Two-dimensional He₂³⁺ at a bond length of 0.2 in a trap: a lower bound from the local energy, built term by term

An electron moves in the xz plane around two fixed nuclei on the z axis: A, of charge 2, at z = −0.1, and B, of charge 2, at z = 0.1. Its distances are a from A, b from B and r from the origin. A harmonic trap of frequency 15 is centred on the origin. E is the ground-state energy. In atomic units, without the constant Coulomb energy between A and B,
  H = −∇²/2 + V, with V = −2/a − 2/b + 225r²/2.
A large variational calculation gives E ≈ −16.7605 (computed). The task is to prove a lower bound without a basis set.

Use the elliptic coordinates λ = 5(a + b) and μ = 5(a − b), and let p = λ² − μ², so that λ ≥ 1, −1 ≤ μ ≤ 1 and V = 9(−1 + λ² + μ²)/8 − 40λ/p. The lowest state is unique and has no nodes, so it is a function of λ and μ that is even in μ. With Δ = ∇²,
  |∇λ|² = 100(λ² − 1)/p, |∇μ|² = 100(1 − μ²)/p, ∇λ·∇μ = 0, Δλ = 100λ/p, Δμ = −100μ/p.

The local energy of φ = exp(−S) is
  W = Hφ/φ = V + ΔS/2 − |∇S|²/2.
For any state ψ of this form, integration by parts gives ⟨ψ|H − W|ψ⟩ = ∫|∇ψ − ψ∇φ/φ|²/2 ≥ 0, so E ≥ inf W (Barta's inequality). Here S must be finite inside the region. It may have cusps, but no kink across a line, which would add a delta function to W. W is concave in the coefficients of S, so optimizing them is a convex problem with one constraint for each configuration, and only a few constraints are active. Adding a multiple of f to S changes W at the rate Δf/2 − ∇S·∇f. It can raise the best bound by at most its coefficient times the sum of these rates, weighted by the active constraints' Lagrange multipliers. Limits are for ε → 0⁺. Where W diverges, the constraint is that its leading coefficient is not negative, and the rates are those of that coefficient. The rates use the printed coefficients. Multipliers and optimized values are only computed. The multipliers add up to 1, apart from those where W diverges, and negligible ones are left out. “Proved” means that W ≥ the bound, with its denominators cleared, was verified rigorously for all configurations by Bernstein subdivision. Proved bounds are rounded down, and the gaps and their percentages come from the bounds and E as printed.

Start with S = αλ, for which
  W = −50α²(λ² − 1)/p + 9(−1 + λ² + μ²)/8 + 10(5α − 4)λ/p.
With α = 0.81, E ≥ −30 is proved, which leaves a gap of 13 to the computed E.
At the optimum, the active constraint is:
  (1) λ = 1.35, μ = 1 (on the axis, 0.035 from B): multiplier 1
Constraint (1) lies on μ = 1, where
  W = −50α² + 9λ²/8 + 10(5α − 4)λ/(λ² − 1).

Each new term comes from a scan of simple ones, with constants sized from the variational wave function. Every candidate in turn is added, with all the coefficients roughly optimized, and one is picked by how much of the gap it closes, with a penalty for a long Δf. The other candidates shown are sampled afterwards, favouring those that gain, but leaving out any that beat it or nearly tie. Pairs of the candidates shown are tried too, though some may be skipped. A pair is kept only if it looks clearly better than those tried that include the term picked and have no tiny coefficient. The search also tries dropping a term that it added earlier, or changing any constant in it. These tries are reported only when they are adopted.

Round 1. About 40 candidates are tried for a term βf, including these:
  f = λ², Δf = 200(2λ² − 1)/p.
  f = ln(5 + λ), Δf = (100λ/(5 + λ) − 100(λ² − 1)/(5 + λ)²)/p.
  f = μ², Δf = 200(1 − 2μ²)/p.
  f = 1/λ, Δf = 100(1/λ − 2/λ³)/p.
  f = ln(1 + μ²), Δf = (200(1 − 2μ²)/(1 + μ²) + 400(μ⁴ − μ²)/(1 + μ²)²)/p.
With all the coefficients optimized again:
  f | rate at (1) | best β | bound
  λ² | 100 | 0.027 | −27.5
  ln(5 + λ) | −1.1 | −2.1 | −27.8
  μ² | −120 | −0.099 | −19.8
  1/λ | 40 | 0.039 | −28.9
  ln(1 + μ²) | −61 | −0.15 | −22.0
Keep μ², so that S = αλ + βμ².
With β = −0.1 and α = 0.64, E ≥ −19.9 is proved, which leaves a gap of 3.1.
At the optimum, the active constraint is:
  (1) λ = 1.46, μ = 0.74 (0.072 from B): multiplier 1

Round 2. About 35 candidates are tried for a term γf, including these:
  f = λ/(2 + λ), Δf = (100λ/(2 + λ) + 100(2 − 3λ²)/(2 + λ)² + 200(λ³ − λ)/(2 + λ)³)/p.
  f = λ².
  f = λμ⁴, Δf = 300λ(4μ² − 5μ⁴)/p.
  f = λ/(5 + λ), Δf = (100λ/(5 + λ) + 100(2 − 3λ²)/(5 + λ)² + 200(λ³ − λ)/(5 + λ)³)/p.
With all the coefficients optimized again:
  f | rate at (1) | best γ | bound
  λ/(2 + λ) | −3.4 | −0.71 | −17.9
  λ² | 73 | 0.042 | −16.9
  λμ⁴ | 92 | 0.00070 | −19.8
  λ/(5 + λ) | −1.3 | −2.0 | −17.5
Keep λ², so that S = αλ + βμ² + γλ².
With γ = 0.042, β = −0.085 and α = 0.5481, E ≥ −16.954 is proved, which leaves a gap of 0.19.
At the optimum, the active constraints are:
  (1) λ = 2.15, μ = 0.74 (0.14 from B): multiplier 0.74
  (2) λ = 1, μ = 0.74 (between A and B, 0.026 from B): multiplier 0.26
Constraint (2) lies on λ = 1, where
  W = 100β + (9 − 1600β²)μ²/8 + 10(5α + 10γ − 4)/(1 − μ²) − 100βμ²/(1 − μ²).

Round 3. About 30 candidates are tried for a term δf, including these:
  f = ln(2 + λ²μ²), Δf = −200(λ²μ² − 2)/(2 + λ²μ²)².
  f = ln(0.5 + λ), Δf = (100λ/(0.5 + λ) − 100(λ² − 1)/(0.5 + λ)²)/p.
  f = ln(10 + λ²), Δf = (200(2λ² − 1)/(10 + λ²) + 400(λ² − λ⁴)/(10 + λ²)²)/p.
  f = λμ⁴.
  f = 1/λ², Δf = 200(2/λ² − 3/λ⁴)/p.
With all the coefficients optimized again:
  f | rates at (1), (2) | weighted sum | best δ | bound
  ln(2 + λ²μ²) | −34, 30 | −17 | −0.00029 | −16.942
  ln(0.5 + λ) | −21, 74 | 3.7 | 0.037 | −16.870
  ln(10 + λ²) | −9.1, 20 | −1.5 | −0.10 | −16.835
  λμ⁴ | 40, 250 | 95 | 0.00014 | −16.936
  1/λ² | 20, −220 | −42 | −0.0019 | −16.906
Keep ln(10 + λ²), so that S = αλ + βμ² + γλ² + δ ln(10 + λ²).
With δ = −0.1, γ = 0.048, β = −0.084 and α = 0.556, E ≥ −16.838 is proved, which leaves a gap of 0.078.
At the optimum, the active constraints are:
  (1) λ = 1.2, μ = 0.74 (0.046 from B): multiplier 0.6
  (2) λ = 2.75, μ = 0.73 (0.20 from B): multiplier 0.4

Round 4. About 25 candidates are tried for a term ηf, including these:
  f = ln(0.5 + λ²μ²), Δf = −400(2λ²μ² − 1)/(1 + 2λ²μ²)².
  f = 1/λ.
  f = μ²/(0.5 + λ), Δf = (200(1 − 2μ²)/(0.5 + λ) − 100λμ²/(0.5 + λ)² + 200μ²(λ² − 1)/(0.5 + λ)³)/p.
  f = ln(2 + μ) + ln(2 − μ), Δf = 200(7μ² − 4)/((λ² − μ²)(μ² − 4)²).
  f = λμ², Δf = 100λ(2 − 3μ²)/p.
  f = ln(0.5 + λ + μ) + ln(0.5 + λ − μ), Δf = (100(λ − μ)/(0.5 + λ + μ) + 100(μ² − λ²)/(0.5 + λ + μ)² + 100(λ + μ)/(0.5 + λ − μ) + 100(μ² − λ²)/(0.5 + λ − μ)²)/p.
  f = μ⁴, Δf = 400(3μ² − 4μ⁴)/p.
With all the coefficients optimized again:
  f | rates at (1), (2) | weighted sum | best η | bound
  ln(0.5 + λ²μ²) | −40, −63 | −49 | −0.000046 | −16.833
  1/λ | 4.1, 12 | 7.3 | 0.0047 | −16.811
  μ²/(0.5 + λ) | −2.0, 4.3 | 0.52 | no gain (meaning under about 1% of what is left to gain)
  ln(2 + μ) + ln(2 − μ) | −4.3, −0.66 | −2.8 | −0.0084 | −16.812
  λμ² | 17.7, −28.1 | −0.62 | no gain
  ln(0.5 + λ + μ) + ln(0.5 + λ − μ) | 11, −45 | −11 | −0.0011 | −16.824
  μ⁴ | 110, 14 | 72 | 0.00036 | −16.810
Keep μ⁴, so that S = αλ + βμ² + γλ² + δ ln(10 + λ²) + ημ⁴.
With η = 0.00036, δ = −0.1, γ = 0.048, β = −0.0844 and α = 0.5556, E ≥ −16.812 is proved, which leaves a gap of 0.052.

In all, S = 0.5556λ − 0.0844μ² + 0.048λ² − 0.1 ln(10 + λ²) + 0.00036μ⁴
gives E ≥ −16.812. The gap is 0.39% of the first one. Optimized, all the terms give −16.810, and leaving out one that was added earlier would give:
  without μ²: −20.4
  without λ²: −17.95
  without ln(10 + λ²): −16.919